Temple and Schur bounds for Fe₄ as a sulfide-bridged chain

Sites 1, 4 are Fe²⁺ (s = 2); sites 2, 3 are Fe³⁺ (s = 5/2). H = Σ J Sᵢ·Sⱼ over 3 bonds (model values, cm⁻¹):
J = 280 on 3–4
J = 250 on 1–2, 2–3
Bound E(S), the lowest energy of total spin S, and find the ground state's spin.

Bounds are rounded outwards (lower ones down, upper ones up), and the squared elements w and the terms of Schur's sum are rounded up. Errors and differences come from the printed numbers.

With S(…) summing spins, H is H₀ = 250 S(1,3)·S(2,4) plus V = −250 S₁·S₄ + 30 S₃·S₄. If S(1,3) and S(2,4) have spins a and b, H₀ has Kambe's levels ε = −125 a(a+1) − 125 b(b+1) + 125 S(S+1). Piece by piece,
  −250 S₁·S₄ ≥ −250×2×2 = −1000
  30 S₃·S₄ ≥ −30×2×(5/2 + 1) = −210
So V ≥ −1000 − 210 = −1210.

By Weyl, a sector's nth level is at least its nth ε − 1210; ρ is this bound for n = 2. Its first Kambe state has ⟨H⟩ = η ≥ E, where each bond of V adds J × projection factors × the dot product of the groups it joins. V's squared elements w to other states follow from 6j symbols, and only nonzero ones are listed. Temple gives E ≥ η − Σw/(ρ − η) if η < ρ. The Schur complement gives E ≥ L if L < ρ and Σ w/(ε − 1210 − L) ≤ η − L.

S = 0, 5 multiplets: (a, b) = (9/2, 9/2) at ε = −6187.5, (7/2, 7/2) at −3937.5, (5/2, 5/2) at −2187.5, (3/2, 3/2) at −937.5, …
  η = −6187.5 − 250×(4/9)×(4/9)×(−99/4) + 30×(5/9)×(4/9)×(−99/4) = −92675/18, between −5148.62 and −5148.61, and ρ = −5147.5.
  To (7/2, 7/2) at −3937.5: w = (−250 − 30)²×125/81 < 120988
  Temple: E ≥ −5148.62 − 120988/1.11 ≥ −114146.9, worse than Weyl's −7397.5.
  Schur: L = −5495.9 works, as 120988/348.4 ≤ 347.27 ≤ 347.28.

S = 1, 13 multiplets: (a, b) = (9/2, 9/2) at ε = −5937.5, (7/2, 9/2) at −4812.5, (9/2, 7/2) at −4812.5, (7/2, 7/2) at −3687.5, …
  η = −5937.5 − 250×(4/9)×(4/9)×(−95/4) + 30×(5/9)×(4/9)×(−95/4), between −4940.59 and −4940.58, and ρ = −6022.5.
  To (7/2, 9/2) at −4812.5: w = (−250 − 30)²×1760/6561 < 21031
  To (9/2, 7/2) at −4812.5: w = (−4×250 + 5×30)²×110/6561 < 12114
  To (7/2, 7/2) at −3687.5: w = (−250 − 30)²×9625/6561 < 115013
  Temple fails, as η ≥ ρ.
  Schur: L = −6055.2 works, as 21031/32.7 + 12114/32.7 + 115013/1157.7 ≤ 643.15 + 370.46 + 99.35 = 1112.96 ≤ 1114.61.

S = 2, 18 multiplets: (a, b) = (9/2, 9/2) at ε = −5437.5, (7/2, 9/2) at −4312.5, (9/2, 7/2) at −4312.5, (5/2, 9/2) at −3437.5, …
  η = −5437.5 − 250×(4/9)×(4/9)×(−87/4) + 30×(5/9)×(4/9)×(−87/4), between −4524.54 and −4524.53, and ρ = −5522.5.
  To (7/2, 9/2) at −4312.5: w = (−250 − 30)²×560/729 < 60225
  To (9/2, 7/2) at −4312.5: w = (−4×250 + 5×30)²×35/729 < 34688
  To (7/2, 7/2) at −3187.5: w = (−250 − 30)²×1925/1458 < 103512
  Temple fails, as η ≥ ρ.
  Schur: L = −5616.8 works, as 60225/94.3 + 34688/94.3 + 103512/1219.3 ≤ 638.66 + 367.85 + 84.9 = 1091.41 ≤ 1092.26.

S = 3, 20 multiplets: (a, b) = (9/2, 9/2) at ε = −4687.5, (7/2, 9/2) at −3562.5, (9/2, 7/2) at −3562.5, (5/2, 9/2) at −2687.5, …
  η = −4687.5 − 250×(4/9)×(4/9)×(−75/4) + 30×(5/9)×(4/9)×(−75/4), between −3900.47 and −3900.46, and ρ = −4772.5.
  To (7/2, 9/2) at −3562.5: w = (−250 − 30)²×1040/729 < 111847
  To (9/2, 7/2) at −3562.5: w = (−4×250 + 5×30)²×65/729 < 64421
  To (7/2, 7/2) at −2437.5: w = (−250 − 30)²×1625/1458 < 87380
  Temple fails, as η ≥ ρ.
  Schur: L = −4951.7 works, as 111847/179.2 + 64421/179.2 + 87380/1304.2 ≤ 624.15 + 359.5 + 67 = 1050.65 ≤ 1051.23.

Diagonalization certifies −5219.319 ≤ E(0) ≤ −5219.318. Errors from that upper end, relative to η − E ≈ −5148.61 + 5219.318 = 70.708, with Schur and Ritz keeping the lowest Kambe states exactly:
  Weyl: ≥ −7397.5 (3081%)
  Temple: ≥ −114146.9 (154053%)
  1 state: ≥ −5495.9 (391%), ≤ −5148.61 (100%)
  2 states: ≥ −5223.0 (5.2%), ≤ −5214.6 (6.7%)
  3 states: ≥ −5219.413 (0.13%), ≤ −5219.06 (0.36%)
  4 states: ≥ −5219.323 (<0.01%), ≤ −5219.308 (0.014%)
Second-order perturbation theory, −5148.61 − 120988/2250 ≈ −5202.4, is too high by 24% of η − E.

For other spins Weyl gives E(4) ≥ −4897.5 from (9/2, 9/2), E(5) ≥ −3647.5 from (9/2, 9/2), E(6) ≥ −2147.5 from (9/2, 9/2), and no less for the rest. That leaves S = 0, 1 and 2 open. With every sector diagonalized, E(0) ≤ −5219.318 and any other spin has E ≥ −5060.46, so 0 is lowest, by at least 158.858 cm⁻¹.